Certified bond orders and spin densities of the anion of cyclobutenedione in the Hubbard model

The neutral parent is C₄H₂O₂, with the SMILES O=C1C=CC1=O. Its six heavy atoms, numbered in that order, have one π orbital each, and the six bonds are 1–2–3–4–5–6 and 2–5. The Hamiltonian is H = −t Σ hᵢⱼ + Σ εᵢnᵢ + U Σ nᵢ↑nᵢ↓, where hᵢⱼ = Σσ (c†ᵢσ cⱼσ + h.c.) hops along a bond. Here t = 1 and U = 4, so energies are in units of t. The site energy εᵢ is −1 on oxygens 1 and 6, and 0 elsewhere.

Consider the lowest state of this finite lattice model with seven π electrons and total spin S = Sᶻ = 1/2, or the equal mixture if there are several. We bound its expectation values of 12 local operators X, such as h₁₂, Sᶻ₃, n₂↑n₂↓ and S₁·S₂. A bond's order is ⟨hᵢⱼ⟩/2.

Bounds are rounded outwards (lower ones down, upper ones up). Ratios and percentages come from the printed numbers.

The Hückel levels are −2.414, −1.481, −1, 0.311, 0.414 and 2.170, so seven free electrons leave an open shell, with one in the orbital at 0.311. Atom by atom, the frontier orbital is (0.28, −0.37, −0.53, 0.53, 0.37, −0.28) at 0.311. A Lanczos vector of spin 1/2 over 300 determinants shows that the lowest doublet has ⟨H⟩ ≤ −2.5020, against −1.9351 for the best determinant found, a correlation energy of 0.5669. So that doublet's ⟨X⟩ lies between the least and greatest values over all moments that obey its ceiling on ⟨H⟩, make ⟨A†B⟩ a positive semidefinite matrix, and have ⟨A†Z⟩ = 0 for Z = Σnᵢ − 7 and the total Sᶻ − 1/2 and S⁺. They are also invariant under the symmetry (1↔6, 2↔5, 3↔4). A and B run over 1, cᵢσ, nᵢ, nᵢ↑nᵢ↓, cᵢ↑cᵢ↓ and the spins Sᵢ and the families below, together with adjoints, spin-rotated images and i ↔ j.

level | added | moments | ⟨H⟩ ≥ | room under the ceiling | room/correlation energy | seconds for all X
1 | nᵢ↓cᵢ↑ on the 6 atoms | 165 | −3.2341 | 0.7321 | 129% | 3.1
2 | Sᶻᵢcⱼ↑ + S⁻ᵢcⱼ↓ on the 6 bonds; Sᶻᵢcₖ↑ + S⁻ᵢcₖ↓ on the 6 pairs i, k two bonds apart | 590 | −2.7497 | 0.2477 | 44% | 28
3 | c†ⱼ↓cᵢ↑cᵢ↓ on the 6 bonds; c†ᵢσ cⱼσ′ and cᵢσ cⱼσ′ on the 6 bonds; nᵢcⱼ↑ on the 6 bonds | 1284 | −2.6438 | 0.1418 | 25% | 160
4 | stationarity conditions, ⟨[H, A†B]⟩ = 0, true of any eigenstate, for A and B of the form cᵢ↑ or nᵢ↓cᵢ↑ | 1284 | −2.6273 | 0.1253 | 22% | 170

Each end of each interval on ⟨X⟩ has its own verified certificate.

X | free electrons | level 1 | level 2 | level 3 | level 4 | symmetry-averaged trial state
h₁₂ | 1.259 | [0.45, 1.66] | [0.78, 1.47] | [0.842, 1.405] | [0.963, 1.300] | 1.222
h₂₃ | 1.248 | [0.04, 1.51] | [0.27, 1.30] | [0.349, 1.197] | [0.403, 1.088] | 0.932
h₂₅ | 0.364 | [−0.41, 1.54] | [−0.01, 1.33] | [0.143, 1.214] | [0.298, 1.047] | 0.482
h₃₄ | 0.870 | [−0.25, 1.86] | [0.22, 1.59] | [0.347, 1.450] | [0.480, 1.285] | 0.741
h₁₂ − h₂₅ | 0.895 | [−0.79, 1.75] | [−0.39, 1.28] | [−0.242, 1.109] | [0.002, 0.923] | 0.740
Sᶻ₁ | 0.039 | [−0.23, 0.35] | [−0.14, 0.32] | [−0.082, 0.266] | [−0.060, 0.237] | 0.052
Sᶻ₂ | 0.068 | [−0.23, 0.34] | [−0.11, 0.24] | [−0.069, 0.172] | [−0.051, 0.142] | 0.021
Sᶻ₃ | 0.143 | [−0.24, 0.35] | [−0.10, 0.32] | [−0.036, 0.277] | [−0.025, 0.258] | 0.177
n₁↑n₁↓ | 0.652 | [0.02, 0.66] | [0.13, 0.52] | [0.179, 0.484] | [0.249, 0.409] | 0.328
n₂↑n₂↓ | 0.163 | [0.02, 0.46] | [0.07, 0.35] | [0.096, 0.305] | [0.148, 0.251] | 0.173
S₁·S₂ | −0.145 | [−0.64, 0.64] | [−0.46, −0.06] | [−0.416, −0.118] | [−0.370, −0.147] | −0.330
S₂·S₅ | −0.006 | [−0.69, 0.69] | [−0.42, 0.12] | [−0.340, 0.082] | [−0.286, 0.068] | −0.049

Level 4 proves that bond 1–2 has a higher order than 2–5 and that the interaction lowers ⟨S₁·S₂⟩. Subtracting level 4's intervals of h₁₂ and h₂₅ would give [−0.084, 1.002], 1.18 times as wide as bounding the difference itself. Stationarity narrows the intervals by 10% for Sᶻ₃ up to 51% for n₂↑n₂↓.

A worse trial state raises the ceiling. At level 3 the interval for h₂₅ then grows like this:

ceiling raised by | room | interval | width/√room
0 | 0.1418 | [0.143, 1.214] | 2.8
0.1 | 0.2418 | [−0.017, 1.340] | 2.8
0.4 | 0.5418 | [−0.354, 1.568] | 2.6
2 | 2.1418 | [−1.229, 1.974] | 2.2

From the first row to the third, the width goes as the room to the power 0.44.